The magnetization curve of the spin-½ Heisenberg ladder with unequal legs

Each cell n ∈ ℤ has spins aₙ and bₙ of length ½ (ħ = 1), and

H = H₀ − h Sᶻ_total, with H₀ = Σₙ [aₙ·aₙ₊₁ + 0.5 bₙ·bₙ₊₁ + 0.25 aₙ·bₙ].

Bound M, the ground state's Sᶻ per cell, for h ≥ 0.

Bounds on energies, M and h are rounded outwards (lower ones down, upper ones up). Widths come from the printed bounds.

Let e(h) be the ground-state energy per cell. At h = 1.2, the translates of

K = 0.5 a₁·a₂ + 0.5 a₂·a₃ + 0.5 b₁·b₂ + 0.125 a₁·b₁ + 0.125 a₂·b₂ − 0.25 aᶻ₁ − 0.7 aᶻ₂ − 0.25 aᶻ₃ − 0.6 bᶻ₁ − 0.6 bᶻ₂

add up to H. The lowest sectors of K begin at −0.884 for total Sᶻ = −½ (10 states), −1.037 for ½ (10), −1.0833 for 3/2 (5) and −0.7625 for 5/2 (1). So e(1.2) ≥ −1.084.

Below, L ≤ e comes in the same way from clusters of up to eleven spins, with optimized weights. These are separate certificates, which are not printed, and L(1.2) = −1.018 improves on the bound from K. A matrix-product state with ⟨H₀⟩ ≤ ε and magnetization m (both rounded safely) gives e ≤ U = ε − hm, rounded up. Reversing all spins shows that M ≥ 0 for h > 0. A ground state at h is a trial state at h′, so (h′ − h)M ≤ U(h) − L(h′), and the best h′ on each side gives the last column. A cluster certificate proves M = 1 for h > 2.141.

h | ε | m | U | L | proved M
0 | −0.6955 | 0 | −0.6955 | −0.723 | within ±0.14
0.2 | −0.6874 | 0.0599 | −0.6993 | −0.73 | 0 to 0.21
0.4 | −0.6629 | 0.1412 | −0.7193 | −0.749 | 0 to 0.29
0.6 | −0.6188 | 0.2292 | −0.7563 | −0.781 | 0.06 to 0.39
0.8 | −0.5456 | 0.3332 | −0.8121 | −0.834 | 0.15 to 0.50
1 | −0.4213 | 0.4704 | −0.8917 | −0.911 | 0.28 to 0.64
1.2 | −0.2672 | 0.6119 | −1.0014 | −1.018 | 0.45 to 0.71
1.4 | −0.1951 | 0.6678 | −1.13 | −1.149 | 0.56 to 0.74
1.6 | −0.1252 | 0.7144 | −1.2682 | −1.282 | 0.62 to 0.79
1.8 | −0.0327 | 0.7687 | −1.4163 | −1.4248 | 0.67 to 0.85
2 | 0.1141 | 0.8456 | −1.5771 | −1.586 | 0.76 to 0.93
2.2 | 0.4375 | 1 | −1.7625 | −1.7625 | 1

The trial magnetization rises at every step of this grid until it saturates.

At h = 1, the rows 0.8 and 1.2 give (−0.834 + 0.8917)/0.2 ≤ M ≤ (−0.8917 + 1.018)/0.2. That interval depends on the cluster (a run of sites in the order a₁, b₁, a₂, …) as follows. The row a₁…a₃ beats the −1.084 of K on the same cluster, because K has simple weights in place of the optimal ones.

best of up to three clusters of each length, by the sum of both L | L(0.8) | L(1.2) | M(1) | width, as a part of saturation | time
a₁…b₂ | −1.134 | −1.233 | 0 to 1 | 100% | 0.05 s
a₁…a₃ | −0.943 | −1.079 | 0 to 0.94 | 94% | 0.09 s
a₁…b₃ | −0.905 | −1.076 | 0 to 0.93 | 93% | 0.1 s
a₁…a₄ | −0.871 | −1.032 | 0.10 to 0.71 | 61% | 0.1 s
a₁…b₄ | −0.858 | −1.032 | 0.16 to 0.71 | 55% | 0.4 s
a₁…a₅ | −0.85 | −1.03 | 0.20 to 0.70 | 50% | 1 s
a₁…b₅ | −0.843 | −1.029 | 0.24 to 0.69 | 45% | 2 s
first table (up to 11 spins) | −0.834 | −1.018 | 0.28 to 0.64 | 36% | 4 s

The rounded table can't prove an exactly flat plateau, but it limits how wide one can be. A state of magnetization M has ⟨H₀⟩ ≥ L + hM for every row of the first table. To be a ground state it must lie at or below every trial energy, which is possible only between the fields listed here for chosen values of M.

M | ⟨H₀⟩ ≥ | lowest h | highest h
0 | −0.723 | 0 | (−0.6629 + 0.723)/0.1412 ≤ 0.43
1/2 | −0.411 | (−0.411 + 0.5456)/(0.5 − 0.3332) ≥ 0.80 | (−0.2672 + 0.411)/(0.6119 − 0.5) ≤ 1.29